Cutting a C₂₂H₁₆ hydrocarbon with four hexagons into fragments: lower bounds in the Hubbard model

The molecule is C₂₂H₁₆, with the SMILES C=Cc1ccc(-c2cccc3ccc4ccccc4c23)cc1. Its 22 carbons, numbered in that order, have one π orbital each, and the 25 bonds are 1–2–…–20, 21–22, 3–22, 6–21, 7–20, 11–20 and 14–19. The Hamiltonian is H = −t Σ hᵢⱼ + U Σ nᵢ↑nᵢ↓, where hᵢⱼ = Σσ (c†ᵢσ cⱼσ + h.c.) hops along a bond. Here t = 1 and U = 4, so energies are in units of t.

We bound E₀, the lowest energy of this finite lattice model with 22 π electrons, using interacting pieces of at most six atoms.

Bounds are rounded outwards (lower ones down, upper ones up, after a tiny safety margin that can shift even round values), unless marked “about”. Gaps and percentages come from the printed numbers.

From above, the best determinant found, which breaks spin symmetry with |n↑ − n↓| up to 0.87, gives −11.541 and a matrix-product state of bond dimension 300 gives E₀ ≤ −14.212, with a hopping energy of −24.4. For a lower bound, put xᵢ = nᵢ − 1 and qᵢ = xᵢ²/2. Since Σxᵢ = 0, the on-site terms equal 4Σqᵢ. If H is cut into pieces, E₀ is at least the sum of their lowest eigenvalues, each taken over all electron numbers N and spins S (Anderson's bound).

Start with the bonds. Each term is shared equally among those of the 25 pieces that contain it. Like pieces share a row.

piece | how many | N, S | energy ≥
−h₁₂ + 4q₁ + 2q₂ | 1 | 2, 0 | −1.0001
−h₂₃ + 2q₂ + (4/3)q₃ | 11 | 2, 0 | −1.3334
−h₄₅ + 2(q₄ + q₅) | 8 | 2, 0 | −1.2361
−h₆₇ + (4/3)(q₆ + q₇) | 5 | 2, 0 | −1.4416

So E₀ ≥ −1.0001 − 11×1.3334 − 8×1.2361 − 5×1.4416 = −32.7643. The pieces' ground states disagree: ⟨q₂⟩ is 0.100 in {1, 2} but 0.154 in {2, 3} (the symmetry-averaged trial state has 0.098). Moving a little of a term to the piece where it contributes the higher energy raises the sum.

The next table tunes the shares, then adds a free-electron piece that spans the whole graph (its minimum is −Σ|one-electron levels|), and then lets overlapping pieces trade terms Sᵢ·Sⱼ, xᵢxⱼ and longer hops that cancel in the sum. A piece that lies inside a larger one is dropped. A linking piece is a bond that those rings miss, with its neighbours if that makes at most six.

pieces | how many | atoms in each | equal | tuned | free piece | trades | gap/hopping energy | seconds
bonds | 25 | 2 | −32.77 | −32.63 | −24.76 | −24.76 | 43% | 3.9
stars (an atom and its neighbours) | 21 | 3–4 | −19.64 | −17.16 | −17.16 | −17.06 | 12% | 7.4
connected triples | 35 | 3 | −21.70 | −19.59 | −19.15 | −19.11 | 20% | 17
hexagons with linking pieces | 6 | 5–6 | −17.73 | −16.84 | −16.71 | −16.54 | 9.5% | 21
connected sets of four | 57 | 4 | −21.45 | −16.75 | −16.75 | −16.17 | 8.0% | 83
bonds with all their neighbours | 24 | 4–6 | −19.32 | −16.34 | −16.34 | −15.72 | 6.2% | 77

For the bonds with all their neighbours, the three steps remove 58%, 0% and 12% of the equal shares' gap. The connected sets of four end above the hexagons with linking pieces, although the latter have up to six atoms. Without the free piece, the tuned bonds do worse than simply dropping U, which gives about −30.28.

Here is a whole certificate on the hexagons with linking pieces, with the shares from the column “free piece” rounded. A piece's slack is its mean in the trial state less its bound.

piece | copies | N, S | energy ≥ | slack
−(h₁₂ + h₂₃) − 0.4(h₃₄ + h₃,₂₂) + 4(q₁ + q₂) + 2.9q₃ + 0.1(q₄ + q₂₂) | 1 | 5, 1/2 | −1.808 | 0.121
−0.6(h₃₄ + h₃,₂₂) − (h₄₅ + h₂₁,₂₂) − 0.7(h₅₆ + h₆,₂₁) + 1.1(q₃ + q₆) + 3.9(q₄ + q₅ + q₂₁ + q₂₂) | 1 | 6, 0 | −2.945 | 0.221
−0.3(h₅₆ + h₆,₂₁) − 0.9h₆₇ − 0.5h₇₈ − 0.8h₇,₂₀ + 0.1(q₅ + q₈ + q₂₁) + 2.9q₆ + 4.1q₇ + 1.3q₂₀ | 1 | 6, 0 | −1.692 | 0.388
−0.4h₇₈ − (h₈₉ + h₉,₁₀) − 0.8h₁₀,₁₁ − 0.2h₁₁,₂₀ − 0.1q₇ + 3.9q₈ + 4(q₉ + q₁₀) + 1.8q₁₁ | 1 | 6, 0 | −2.116 | 0.202
−0.9(h₁₁,₁₂ + h₁₃,₁₄) − 0.5h₁₁,₂₀ − h₁₂,₁₃ − 0.4h₁₄,₁₉ − 0.6h₁₉,₂₀ + 2.2q₁₁ + 4(q₁₂ + q₁₃) + 2.1q₁₄ + 1.9q₁₉ + 2.7q₂₀ | 1 | 6, 0 | −2.760 | 0.826
−0.9h₁₄,₁₅ − 0.4h₁₄,₁₉ − (h₁₅,₁₆ + h₁₆,₁₇ + h₁₇,₁₈) − 0.8h₁₈,₁₉ + 1.9q₁₄ + 4(q₁₅ + q₁₆ + q₁₇ + q₁₈) + 2.1q₁₉ | 1 | 6, 0 | −3.214 | 0.331
−0.1(h₆₇ + h₇₈ + h₁₁,₁₂ + h₁₃,₁₄ + h₁₄,₁₅) − 0.2(h₇,₂₀ + h₁₀,₁₁ + h₁₄,₁₉ + h₁₈,₁₉) − 0.3h₁₁,₂₀ − 0.4h₁₉,₂₀ | 1 | free | −2.247 | 0.481

So E₀ ≥ −1.808 − 2.945 − 1.692 − 2.116 − 2.760 − 3.214 − 2.247 = −16.782. The slacks add up to 2.570, which is this certificate's gap, and 32% of that lies in the piece on {11, 12, 13, 14, 19, 20}. The best entry in the table of all the cuts gives −15.72 ≤ E₀ ≤ −14.212.